Exact dimer ground states of a spin-½ chain with two dimers per cell

Each cell n ∈ ℤ has spins aₙ, bₙ, cₙ and dₙ of length ½ (ħ = 1), in that order. With Tₙ = aₙ + bₙ and Uₙ = cₙ + dₙ,

H = D + λV, D = Σₙ [0.5 Tₙ² + 0.5 Uₙ²], V = Σₙ [bₙ₊₁·Tₙ + aₙ₊₁·Uₙ].

Singlets on these dimers have energy 0. Bracket the range −λ₋ ≤ λ ≤ λ₊ in which no state is lower.

If C is a spin, or a sum of spins, outside a dimer of total spin T, and has length at most ℓ, then −r T²/2 ≤ C·T ≤ ℓ T²/2, with r = 1 for ℓ = ½ and ℓ + 1 otherwise, the triplet being the worst case. H ≥ 0 as long as each dimer's term in D pays for its terms in λV.

For λ > 0, the terms of V, grouped by dimer, obey bₙ₊₁·Tₙ ≥ −Tₙ²/2 and aₙ₊₁·Uₙ ≥ −Uₙ²/2, so λ₊ ≥ 1.

Any state with ⟨λV⟩ < 0 wins once |λ| > ⟨D⟩/|⟨V⟩|. As a product state that repeats every cell, couple a₁ with b₂ to a singlet, so that ⟨a₁·b₂⟩ = −3/4; likewise c₁ with d₁. Per cell this has ⟨D⟩ = 3/4 and ⟨V⟩ = −3/4, so λ₊ ≤ 1. So λ₊ = 1 exactly.

For λ < 0, the terms of −V, grouped by dimer, obey −bₙ₊₁·Tₙ ≥ −(1/2) Tₙ²/2 and −aₙ₊₁·Uₙ ≥ −(1/2) Uₙ²/2, so λ₋ ≥ 2.

As a product state that repeats every cell, point a₁, b₁, c₁, d₁ up. Per cell this has ⟨D⟩ = 2 and ⟨V⟩ = 1, so λ₋ ≤ 2. So λ₋ = 2 exactly.